Density-matrix bounds for borylphosphaethyne (H₂BCP) as the C–P bond stretches, (6e, 6o)

The model geometry is planar C2v, with these bond lengths in Å: C–P 1.56; B–C 1.51; each B–H 1.20. Angles: P–C–B 180°, H1–B–C 120°. From there C–P is set to r = 1.3, 1.56, 1.9, 2.3, 2.7, 3.1 and 3.9 Å, the pieces moving rigidly. At each point H is the Coulomb Hamiltonian of 6 electrons in the 6 natural orbitals of a ¹A₁ CASSCF/cc-pVDZ solution, with 11 inner orbitals (8 a₁, 1 b₁, 2 b₂) kept full. This finite model is defined by its integrals in double precision, and its lower bounds say nothing about the continuum.

Orbitals at 1.56 Å (C2v labels; main atomic weights):
1 (a₁): σ(C–P); P 3p 46%, C 2p 31%
2 (b₁): π(C–P); C 2p 51%, P 3p 43%
3 (b₂): in-plane π(C–P); P 3p 53%, C 2p 45%
4 (b₂): in-plane π*(C–P); C 2p 52%, P 3p 45%
5 (b₁): π*(C–P); P 3p 55%, C 2p 43%
6 (a₁): σ*(C–P); P 3p 42%, C 2s 26%

E(r) is H's lowest singlet eigenvalue, in millihartree (mEh) from −404.393 hartree. The correlation energy will mean its depth below the restricted Hartree–Fock solution of H that is reached from Φ, the closed-shell determinant of these orbitals with most weight in that state. How do the lower bounds hold up along this path, and do MP2 or coupled cluster fall below them?

Energy bounds are rounded outwards (lower ones down, upper ones up), and MP2, CCSD and CCSD(T) energies towards E. The bounds' gaps, and the percentages that follow, come from the printed numbers.

⟨H⟩ is linear in the one- and two-electron density matrices (the moments), so its minimum under conditions that every state obeys is a lower bound, here certified in interval arithmetic. The minimizing moments are called the optimum. With annihilators a, occupations n = a†a and their total N, ⟨B†B⟩ ≥ 0 for any linear combination B of monomials aa (D), a†a† (Q) or a†a (G). For aaa (T1) or a†aa (T2), the three-electron terms cancel in ⟨B†B + BB†⟩ ≥ 0. The moments are spin-invariant, and obey the sum rules ⟨X(N − 6)⟩ = ⟨XS_z⟩ = 0 for X = 1 or a†a.

Full CI gives the trial state Ψ (¹A₁), which is numerically exact, so the gaps below are the lower bounds' own slack.
r | natural occupations | weight of Φ | correlation energy | E ≤
1.3 Å | 1.98 1.96 1.96 0.04 0.04 0.02 | 0.95 | 75.6 | 28.314
1.56 Å | 1.98 1.92 1.92 0.08 0.08 0.02 | 0.92 | 98.6 | −99.333
1.9 Å | 1.95 1.84 1.82 0.18 0.16 0.05 | 0.82 | 133 | −43.771
2.3 Å | 1.87 1.60 1.54 0.46 0.39 0.13 | 0.58 | 149 | 51.05
2.7 Å | 1.65 1.29 1.23 0.77 0.71 0.35 | 0.29 | 178 | 102.131
3.1 Å | 1.39 1.11 1.09 0.91 0.89 0.61 | 0.15 | 225 | 119.536
3.9 Å | 1.12 1.02 1.02 0.98 0.98 0.88 | 0.08 | 280 | 126.067

Lower bounds, with each gap as a share of the correlation energy:
r | DQ | DQG | DQG+T1 | DQG+T1+T2
1.3 Å | −310 (448%) | 25.24 (4.1%) | 26.656 (2.2%) | 27.976 (0.45%)
1.56 Å | −561 (468%) | −103.79 (4.5%) | −102.30 (3.0%) | −100.120 (0.80%)
1.9 Å | −755 (535%) | −53.27 (7.1%) | −49.44 (4.3%) | −45.731 (1.5%)
2.3 Å | −962 (680%) | 37.86 (8.9%) | 44.55 (4.4%) | 48.07 (2.0%)
2.7 Å | −1151 (704%) | 90.50 (6.5%) | 98.42 (2.1%) | 100.882 (0.70%)
3.1 Å | −1294 (628%) | 114.00 (2.5%) | 118.913 (0.28%) | 119.327 (0.093%)
3.9 Å | −1485 (575%) | 125.406 (0.24%) | 126.060 (0.0025%) | 126.064 (0.0011%)
mean seconds | 0.03 | 0.06 | 0.1 | 0.3

Next is the DQG optimum, uncertified. An eigenvalue is the least value of a condition's mean square over B with coefficients of norm 1 (– if above −10⁻⁵).
r | DQG gap | largest difference from Ψ's occupations | T1 eigenvalue | T2 eigenvalue | gap closed by T1
1.3 Å | 3.074 | 0.0032 | −0.0039 | −0.0053 | 46%
1.56 Å | 4.457 | 0.0094 | −0.0061 | −0.0086 | 33%
1.9 Å | 9.499 | 0.025 | −0.014 | −0.021 | 40%
2.3 Å | 13.19 | 0.029 | −0.023 | −0.032 | 51%
2.7 Å | 11.631 | 0.070 | −0.058 | −0.071 | 68%
3.1 Å | 5.536 | 0.067 | −0.067 | −0.084 | 89%
3.9 Å | 0.661 | 0.035 | −0.073 | −0.11 | 99%

At 1.56 Å, Ψ has the leading weights |222000⟩ 0.916, |211110⟩ 0.022, |202020⟩ 0.020 (digits are occupations of that point's natural orbitals, in order). The DQG optimum violates T1, for example on orbitals 1 [σ(C–P)], 3 [in-plane π(C–P)], 4 [in-plane π*(C–P)] and 6 [σ*(C–P)]. Take B₁ = a₆↓a₄↑a₁↑ and B₂ = a₄↓a₄↑a₃↑ (braces are anticommutators).
rounded mean of | Ψ | DQG
{B₁†, B₁} = n₁↑n₄↑n₆↓ + (1−n₁↑)(1−n₄↑)(1−n₆↓) = 1 − n₁↑ − n₄↑ − n₆↓ + n₁↑n₄↑ + n₁↑n₆↓ + n₄↑n₆↓ | 0.0090 | 0.0087
{B₂†, B₂} = n₃↑n₄↑n₄↓ + (1−n₃↑)(1−n₄↑)(1−n₄↓) | 0.0013 | 0.0001
{B₁†, B₂} = [n₄↑ + (1−n₄↑)]a†₁↑a†₆↓a₄↓a₃↑ = a†₁↑a†₆↓a₄↓a₃↑ | −0.0019 | −0.0042
In the last column the cross term's size exceeds the Cauchy–Schwarz limit √(0.0087×0.0001) = 0.0009. For B = B₁ + 2B₂, ⟨B†B + BB†⟩ = 0.0087 + 4×0.0001 − 4×0.0042 = −0.0077, against 0.0066 in Ψ. Alone, this 2×2 block gives E ≥ −103.75, closing 0.9% of the gap.

That optimum also violates T2, for example on orbitals 1 [σ(C–P)], 3 [in-plane π(C–P)], 4 [in-plane π*(C–P)] and 6 [σ*(C–P)]. Take B₁ = a†₆↓a₆↑a₃↑ and B₂ = a†₄↓a₆↑a₁↑.
rounded mean of | Ψ | DQG
{B₁†, B₁} = n₃↑n₆↑(1−n₆↓) + (1−n₃↑)(1−n₆↑)n₆↓ = n₆↓ + n₃↑n₆↑ − n₃↑n₆↓ − n₆↑n₆↓ | 0.0093 | 0.0084
{B₂†, B₂} = n₁↑(1−n₄↓)n₆↑ + (1−n₁↑)n₄↓(1−n₆↑) | 0.0014 | 0.0003
{B₁†, B₂} = −[n₆↑ + (1−n₆↑)]a†₃↑a†₄↓a₆↓a₁↑ = −a†₃↑a†₄↓a₆↓a₁↑ | 0.0019 | 0.0042
In the last column the cross term's size exceeds the Cauchy–Schwarz limit √(0.0084×0.0003) = 0.0016. For B = B₁ − 2B₂, ⟨B†B + BB†⟩ = 0.0084 + 4×0.0003 − 4×0.0042 = −0.0072, against 0.0073 in Ψ. Alone, this 2×2 block gives E ≥ −103.77, closing 0.4% of the gap.

At 2.3 Å, where the DQG gap is largest in mEh, Ψ has the leading weights |222000⟩ 0.578, |220200⟩ 0.115, |211110⟩ 0.092. The DQG optimum violates T2, for example on orbitals 1 [σ(C–P)], 2 [in-plane π(C–P)], 4 [π*(C–P)], 5 [in-plane π*(C–P)] and 6 [σ*(C–P)]. Take B₁ = a†₄↓a₆↑a₁↑ and B₂ = a†₄↓a₅↑a₂↑.
rounded mean of | Ψ | DQG
{B₁†, B₁} = n₁↑(1−n₄↓)n₆↑ + (1−n₁↑)n₄↓(1−n₆↑) = n₄↓ − n₁↑n₄↓ + n₁↑n₆↑ − n₄↓n₆↑ | 0.009 | 0.002
{B₂†, B₂} = n₂↑(1−n₄↓)n₅↑ + (1−n₂↑)n₄↓(1−n₅↑) | 0.010 | −0.003
{B₁†, B₂} = [(1−n₄↓) + n₄↓]a†₁↑a†₆↑a₅↑a₂↑ = a†₁↑a†₆↑a₅↑a₂↑ | −0.005 | −0.011
The last column's −0.003 for B₂ is already impossible, and the cross term makes it worse. For B = B₁ + B₂, ⟨B†B + BB†⟩ = 0.002 − 0.003 − 2×0.011 = −0.023, against 0.009 in Ψ. Alone, this 2×2 block gives E ≥ 38.51, closing 4.9% of the gap.

That optimum also violates T1, for example on orbitals 3 [π(C–P)] and 4 [π*(C–P)]. For B = a₄↓a₄↑a₃↑, {B†, B} = n₃↑n₄↑n₄↓ + (1−n₃↑)(1−n₄↑)(1−n₄↓) = 1 − n₃↑ − n₄↑ − n₄↓ + n₃↑n₄↑ + n₃↑n₄↓ + n₄↑n₄↓ has the mean 0.002 in Ψ, but −0.009 in that optimum. Alone, this inequality gives E ≥ 38.04, closing 1.4% of the gap.

At 3.9 Å, Ψ has the leading weights |211110⟩ 0.099, |121101⟩ 0.084, |112011⟩ 0.084. The DQG optimum violates T1, for example on orbitals 2 [in-plane π(C–P)], 3 [π(C–P)] and 5 [in-plane π*(C–P)]. Take B₁ = a₅↓a₅↑a₃↑ and B₂ = a₃↑a₂↓a₂↑.
rounded mean of | Ψ | DQG
{B₁†, B₁} = n₃↑n₅↑n₅↓ + (1−n₃↑)(1−n₅↑)(1−n₅↓) = 1 − n₃↑ − n₅↑ − n₅↓ + n₃↑n₅↑ + n₃↑n₅↓ + n₅↑n₅↓ | 0.334 | 0.468
{B₂†, B₂} = n₂↑n₂↓n₃↑ + (1−n₂↑)(1−n₂↓)(1−n₃↑) | 0.335 | 0.134
{B₁†, B₂} = [n₃↑ + (1−n₃↑)]a†₅↑a†₅↓a₂↓a₂↑ = a†₅↑a†₅↓a₂↓a₂↑ | −0.334 | −0.300
In the last column the cross term's size exceeds the Cauchy–Schwarz limit √(0.468×0.134) = 0.250. For B = B₁ + 2B₂, ⟨B†B + BB†⟩ = 0.468 + 4×0.134 − 4×0.300 = −0.196, against 0.338 in Ψ. Alone, this 2×2 block gives E ≥ 125.413, closing 1.1% of the gap.

MP2, CCSD (iterated from the CISD amplitudes) and CCSD(T) are floating-point values for the same H, on the restricted Hartree–Fock solution that Φ relaxes to. A value below a lower bound is marked with the first rung that shows it. A – means that the method was not run, the reference being too poor, or did not converge. A ? means that the printed bounds do not decide. Unmarked values lie above E.
r | HOMO–LUMO gap (hartree) | MP2 | CCSD | CCSD(T)
1.3 Å | 0.73 | 34.9 | 28.93 | 28.88
1.56 Å | 0.53 | −92.7 | −97.68 | −97.93
1.9 Å | 0.37 | −6.5 | −38.7 | −43.796 ?
2.3 Å | 0.32 | 155.0 | 63.8 | 29.3 < DQG
2.7 Å | 0.27 | 242.2 | 140.9 | 89.1 < DQG
3.1 Å | 0.25 | 299.6 | – | –
3.9 Å | 0.13 | 290.1 | 215.1 | 214.5
CCSD(T) is below this H's exact energy at 2.3 Å and 2.7 Å, at 2.3 Å by at least 48.07 − 29.3 = 18.77 mEh (13% of the correlation energy).

One point's lower bound and another's upper bound enclose E(3.9 Å) − E(1.56 Å), which the trial energies put at 225.4.
conditions | at least | at most | width over that
DQG | 125.406 − (−99.333) = 224.739 | 126.067 − (−103.79) = 229.857 | 2.3%
DQG+T1 | 126.060 − (−99.333) = 225.393 | 126.067 − (−102.30) = 228.367 | 1.3%
DQG+T1+T2 | 126.064 − (−99.333) = 225.397 | 126.067 − (−100.120) = 226.187 | 0.35%
DQG proves that 1.56 Å is the lowest of these points in this orbital space, whereas DQ cannot rule out 1.3 Å, 1.9 Å, 2.3 Å, 2.7 Å, 3.1 Å or 3.9 Å.